Stability against breakup of a trion on a neutral donor with hole mass 3 and electron masses 2, 1 and 1 in a plane

Five point charges move in a continuous plane, with H = Σ pᵢ²/2mᵢ + Σᵢ<ⱼ qᵢqⱼ/rᵢⱼ and ħ = 1. Particles 1 to 5 have charges +1, +1, −1, −1, −1 and masses ∞, 3, 2, 1, 1. E is the bottom of the spectrum, with identical particles symmetric in space. Labels such as 13 name groups of particles. Is there a bound state, and by how much?

All bounds are rounded outwards (lower ones down, upper ones up). Percentages come from the printed numbers and, except the first trial function's, are rounded down.

By the HVZ theorem the continuum starts at the lowest breakup into two fragments. A trial energy proves binding only against lower bounds on those. A fragment with no attraction counts as 0, and a pair with attraction −g/r and ν = 1/mᵢ + 1/mⱼ has −2g²/ν. Triples are bounded below by a verified local energy (Barta) or by their pairs, and quadruples by a splitting into triples. Upper bounds come from Gaussians or from their own breakups. Rounded outwards:
13: g = 1, ν = 0.5, energy −4
14, 15: g = 1, ν = 1, energy −2
23: g = 1, ν = 5/6, energy −2.4
24, 25: g = 1, ν = 4/3, energy −1.5
123: [−4.0830, −4.0580], at least 1.4% below its pair 13
124, 125: [−2.1627, −2.1407], at least 7.0% below its pair 14
134, 135: [−4.0141, −4.0006], at least 0.015% below its pair 13
145: [−2.2576, −2.2402], at least 12% below its pair 14
234, 235: [−2.4188, −2.4090], at least 0.37% below its pair 23
245: [−1.6876, −1.6706], at least 11% below its pair 24
1234, 1235: [−6.8067, −5.7488]
1245: [−5.1308, −4.0107]
1345: [−4.0490, −4.0006]
2345: [−2.7101, −2.4090]

The breakups, up to symmetry, are:
fragments | their charges | energy
1234 + 5 | 0, −1 | [−6.8067, −5.7488]
245 + 13 | −1, 0 | [−5.6876, −5.6706]
134 + 25 | −1, 0 | [−5.5141, −5.5006]
145 + 23 | −1, 0 | [−4.6576, −4.6402]
234 + 15 | −1, 0 | [−4.4188, −4.4090]
123 + 45 | +1, −2 | [−4.0830, −4.0580]
1245 + 3 | 0, −1 | [−5.1308, −4.0107]
1345 + 2 | −2, +1 | [−4.0490, −4.0006]
2345 + 1 | −2, +1 | [−2.7101, −2.4090]
124 + 35 | +1, −2 | [−2.1627, −2.1407]
345 + 12 | −3, +2 | 0
The lowest is 1234 + 5.

A first trial function is exp(−Σ aᵢⱼrᵢⱼ²), with a₁₃ = 6.3, a₁₄ = a₁₅ = 0.011, a₂₃ = 0.015, a₂₄ = a₂₅ = 0.36 and the rest zero. Its kinetic energy is Σaν ≈ (6.3 × 0.5 + 2 × 0.011 × 1 + 0.015 × 5/6 + 2 × 0.36 × 4/3) ≈ 4.14. Each ⟨1/r⟩ is √(2π/Ω), where Ω is the pair's resistance in a network of conductances aᵢⱼ: Ω₁₂ = 27.54, Ω₁₃ = 0.1585, Ω₁₄ = Ω₁₅ = 28.63, Ω₂₃ = 27.57, Ω₂₄ = Ω₂₅ = 2.720, Ω₃₄ = Ω₃₅ = 28.66, Ω₄₅ = 5.391. The potential energy is 0.4776 − 6.296 − 2 × 0.4685 − 0.4774 − 2 × 1.520 + 2 × 0.4682 + 1.080 ≈ −8.26. The total, about −4.12, is 39% short of −6.8067.

Sums of such Gaussians, symmetrized and with every aᵢⱼ locally optimized as a random search adds terms, under a growing cap on their widths, give in ball arithmetic the upper bounds U. Margins are relative, and rounded down.
Gaussians | U | margin below −6.8067 | below −5.7488 (no proof) | seconds
1 | −4.42 | −35.1% | −23.2% | 0.1
4 | −5.46 | −19.8% | −5.03% | 0.4
12 | −5.79 | −15.0% | 0.716% | 1
35 | −5.9798 | −12.2% | 4.01% | 2.2
100 | −6.0263 | −11.5% | 4.82% | 6.6
300 | −6.0363 | −11.4% | 5.00% | 32

The best U is 0.29 below the fragments' own upper bound, but two upper bounds prove nothing. Binding stays unproved until 1234 + 5 can be shown to lie above −6.0363. A separate splitting of H into triples gives E ≥ −8.943, so the binding energy is at most 3.20.

In the last trial state (⟨1/r⟩ is rounded so as to raise the energy, and ⟨r⟩ is uncertified):
pairs | qᵢqⱼ | ⟨1/r⟩ | ⟨r⟩ | ⟨r⟩ of the pair alone
12 | +1 | 2.1876 | 0.664 | –
13 | −1 | 6.9545 | 0.305 | 0.250
14, 15 | −1 | 2.1077 | 0.996 | 0.500
23 | −1 | 2.9673 | 0.659 | 0.417
24, 25 | −1 | 2.2414 | 0.968 | 0.667
34, 35 | +1 | 1.6304 | 1.07 | –
45 | +1 | 1.0995 | 1.47 | –